Dicke model of 2 qubits

N = 2 qubits with Pauli matrices X, Y, Z couple to an untruncated mode through q = a + a† and y = ΣXᵢ/√N. In units of a's quantum,
H = a†a + 2ΣZᵢ + 0.5qy.
Enclose the ground energy E over all spin sectors, and ⟨q²⟩.

Bounds and percentage ranges are rounded outwards (lower ends down, upper ends up). Gaps and percentage errors come from the printed numbers.

With |A|² = A†A, a†a = |a − a†|²/4 + q²/4 − 1/2, so the commuting coordinates x = (q, y) have the potential xᵀKx/4, with K = [1, 1; 1, 0]. The qubits' splitting is Δ = 4. If their total spin were an oscillator (Holstein–Primakoff), the squared frequencies would be the eigenvalues of diag(1, 4)(K + diag(0, 4)), so z² − 17z + 12 = 0 and z ≈ 0.738, 16.3. The unrounded roots estimate E as (Σ√z − 5)/2 − 4 ≈ −4.05418. A product state with ⟨X⟩ = 0, and each mode in its best Gaussian state, gives E ≤ −4.00000. Ritz's method on 243 permutation-symmetric states about it gives E ≤ −4.05309, a gain of C ≈ 0.0531.

From below, subtract |A|²/4 for one operator A on each mode and each qubit, as if the ground state were a Gaussian in x.
For a: A = (a − a†) + 0.914q + 0.206y. Its commutator leaves (0.914 − 1)/2 = −0.043.
For a qubit: A = −icY + 2.018(X − y/√2) + (0.404q + 2.007y)/√2. Its own X has the weight 2.018 + (2.007 − 2.018)/2 = 2.0125, so c = 4/2.0125 ≈ 1.98758 makes the commutator supply 2Z. In the sum over the group, Σ(X − y/√N)² = N − y² and its cross terms cancel, so the group costs 2(c² + 2.018²)/4 ≤ 4.0114.
Let W's rows be the linear forms in x that end each A. What is left of K is
K + diag(0, 2.018²) − WᵀW = [0.001388, 0.000888; 0.000888, 0.001839].
That is positive semidefinite, with the nonzero pivots 0.0014, 0.0013, so E ≥ −0.043 − 4.0114 = −4.0544.

With more digits, and with parts of W left out:
restriction | lower bound | gap/C | time
no x in the mode's A (adiabatic) | −4.501 | 8.4 | 20 ms
W diagonal | −4.598 | 10 | 20 ms
no q in the qubits' A | −4.258 | 3.9 | 20 ms
no y in the mode's A | −4.067 | 0.26 | 10 ms
no restriction | −4.05363 | 0.010 | 10 ms
The oscillator estimate is too low by 1.0% to 2.1% of C.

Re-optimized squares give H + 0.01q² ≥ −4.04232 and H − 0.01q² ≥ −4.06524. Subtracting E ≤ −4.05309 and dividing shows 1.077 ≤ ⟨q²⟩ ≤ 1.215 in the ground state, where a's vacuum has 1.

With one thing changed, and C taken afresh in each row:
change | product state's energy (⟨X⟩ = 0) | oscillator estimate | E | gap/C
mode–qubit couplings × 0.25 | −4.0000000 | −4.0031393 | [−4.0031381, −4.0031360] | 6.7e-4
× 0.5 | −4.000000 | −4.012734 | [−4.012707, −4.012679] | 0.0022
× 0.75 | −4.00000 | −4.02936 | [−4.02922, −4.02906] | 0.0055
× 1.5 | −4.0000 | −4.1393 | [−4.1347, −4.1305] | 0.032
× 2 | −4.000 | −4.438 | [−4.304, −4.273] | 0.11
each N × 4 | −16.00000 | −16.05418 | [−16.05404, −16.05389] | 0.0028
each N × 20 | −80.000000 | −80.054177 | [−80.054150, −80.054119] | 5.7e-4